The one-dimensional soft-Coulomb model of He–H–H

Four electrons on a continuous line repel by w(r) = 1/√(r² + 1), in atomic units. Fixed nuclei of charges 2, 1 and 1 at x = −2.25, 0.25 and 2.25 attract each with v(x) = −2/√((x + 2.25)² + 1) − 1/√((x − 0.25)² + 1) − 1/√((x − 2.25)² + 1). E is the lowest singlet, and E′ the lowest triplet. Nuclear repulsion is not included.

Bounds, including those on v, orbital energies and Onsager's cost, are rounded outwards (lower ones down, upper ones up). Gaps and the percentage recovered come from the printed numbers.

Cutting the line at ±17 with Neumann conditions can only lower E, and v ≥ −0.246 outside. With one, two, three or four electrons out there, their repulsion dropped and the rest bounded as below, the energy is at least −4.758 − 0.246 = −5.004, −3.752 − 2 × 0.246 = −4.244, −2.176 − 3 × 0.246 = −2.914 or −4 × 0.246 = −0.984. So a lower bound for |x| < 17 holds on the whole line, up to −5.004.

At the nuclei, v(−2.25) = −2 − 1/√7.25 − 1/√21.25 = −2.588, v(0.25) = −2/√7.25 − 1 − 1/√5 = −2.190 and v(2.25) = −2/√21.25 − 1/√5 − 1 = −1.881. Inside the cuts, orbitals 1 to 5 have energies of at least −2.176, −1.818, −1.415, −1.058, −0.773. Dropping w gives E ≥ −2 × 2.176 − 2 × 1.818 = −7.988.

Onsager: w is positive definite, so the four electrons with countercharges 1.5, 0.9 and 0.9 at −2.25, 0.25 and 2.25 have energy ≥ 0, self-terms included. In place of their repulsion, v becomes −0.5/√((x + 2.25)² + 1) − 0.1/√((x − 0.25)² + 1) − 0.1/√((x − 2.25)² + 1), at a cost of ½(4 + 1.5² + 0.9² + 0.9²)w(0) + 0.81w(2) + 1.35w(2.5) + 1.35w(4.5) ≤ 5.092. The new levels inside the cuts give E ≥ −2 × 0.366 − 2 × 0.177 − 5.092 = −6.178, recovering 67% of w's effect (about 2.72).

A preliminary trial state gives E ≤ −5.26. Bazley's inequality w ≥ P[P(w + c)⁻¹P]⁻¹P − c holds for any projection P and shift c > 0. If P keeps the orbital products with energy under the cutoff −5.26 + 6c, all others stay at or above −5.26, and a finite matrix gives the bound. Projected singly, the pairs in the orbitals (1,1,2,2), even or odd under exchange, would trade means for harmonic means:
pair | number | ⟨w⟩ | 1/⟨1/(w + 0.02)⟩ − 0.02
(1,1) even | 1 | 0.686 | 0.595
(1,2) odd | 3 | 0.491 − 0.110 ≈ 0.381 | 0.335
(1,2) even | 1 | 0.491 + 0.110 ≈ 0.601 | 0.479
(2,2) even | 1 | 0.567 | 0.427
First order is about −7.988 + 0.686 + 3 × 0.381 + 0.601 + 0.567 ≈ −4.991. The cutoff −5.14 keeps 167 singlets and gives −5.286. The best trial state's main configurations in the first eight orbitals have these uncertified weights.
orbitals | energy | in that matrix's lowest state | in the best trial state
(1,1,2,2) | −2 × 2.176 − 2 × 1.818 = −7.988 | 0.6457 | 0.6402
(1,1,2,3) | −2 × 2.176 − 1.818 − 1.415 = −7.585 | 0.1321 | 0.1323
(1,1,2,4) | −2 × 2.176 − 1.818 − 1.058 = −7.228 | 0.1114 | 0.1133
(1,2,2,3) | −2.176 − 2 × 1.818 − 1.415 = −7.227 | 0.0705 | 0.0689
(1,2,2,4) | −2.176 − 2 × 1.818 − 1.058 = −6.870 | 0.0047 | 0.0054
(1,1,2,5) | −2 × 2.176 − 1.818 − 0.773 = −6.943 | 0.0054 | 0.0052
(1,2,3,4) | −2.176 − 1.818 − 1.415 − 1.058 = −6.467 | 0.0049 | 0.0051
all others | – | 0.0253 | 0.0296

Rayleigh–Ritz with walls at ±17 gives upper bounds, and gaps are relative to w's effect, 2.72.
c | cutoff | Neumann states | lower | upper | gap | time
0.02 | −5.14 | 167 | −5.286 | −5.268 | 0.66% | 0.15 s
0.15 | −4.36 | 502 | −5.2772 | −5.2701 | 0.26% | 0.27 s
0.3 | −3.46 | 1426 | −5.2739 | −5.2707 | 0.12% | 1.6 s
At the fixed cutoff −4.36, c = 0.0075 gives −5.2796, c = 0.075 gives −5.2782, c = 0.15 gives −5.2772 and c = 0.165 gives only the omitted states' −4.36 − 6 × 0.165 = −5.35. Altogether −5.2739 ≤ E ≤ −5.2707.

The same method encloses the other state.
state | bound without w (inside the cuts) | main orbitals and weight | lower | upper | minus E
lowest triplet | −7.585 | (1,1,2,3), 64% | −5.0703 | −5.0645 | [0.2004, 0.2094]

Moving the three nuclei gives:
spacings | nuclear repulsion | that plus E | E′ − E
1.5, 1 | w(1) + 2w(1.5) + 2w(2.5) = 2.5593 | [−3.4386, −3.4316] | [0.2188, 0.2559]
2, 1.5 | w(1.5) + 2w(2) + 2w(3.5) = 1.9986 | [−3.6119, −3.6059] | [0.2413, 0.2554]
2.5, 2 | w(2) + 2w(2.5) + 2w(4.5) = 1.62386 | [−3.6501, −3.6468] | [0.2004, 0.2094]
3, 2.5 | w(2.5) + 2w(3) + 2w(5.5) = 1.3616 | [−3.6417, −3.6349] | [0.1315, 0.1493]
4, 3.5 | w(3.5) + 2w(4) + 2w(7.5) = 1.0241 | [−3.6017, −3.5919] | [0.0340, 0.0558]
So along this path the total has a local minimum between (2, 1.5) and (3, 2.5).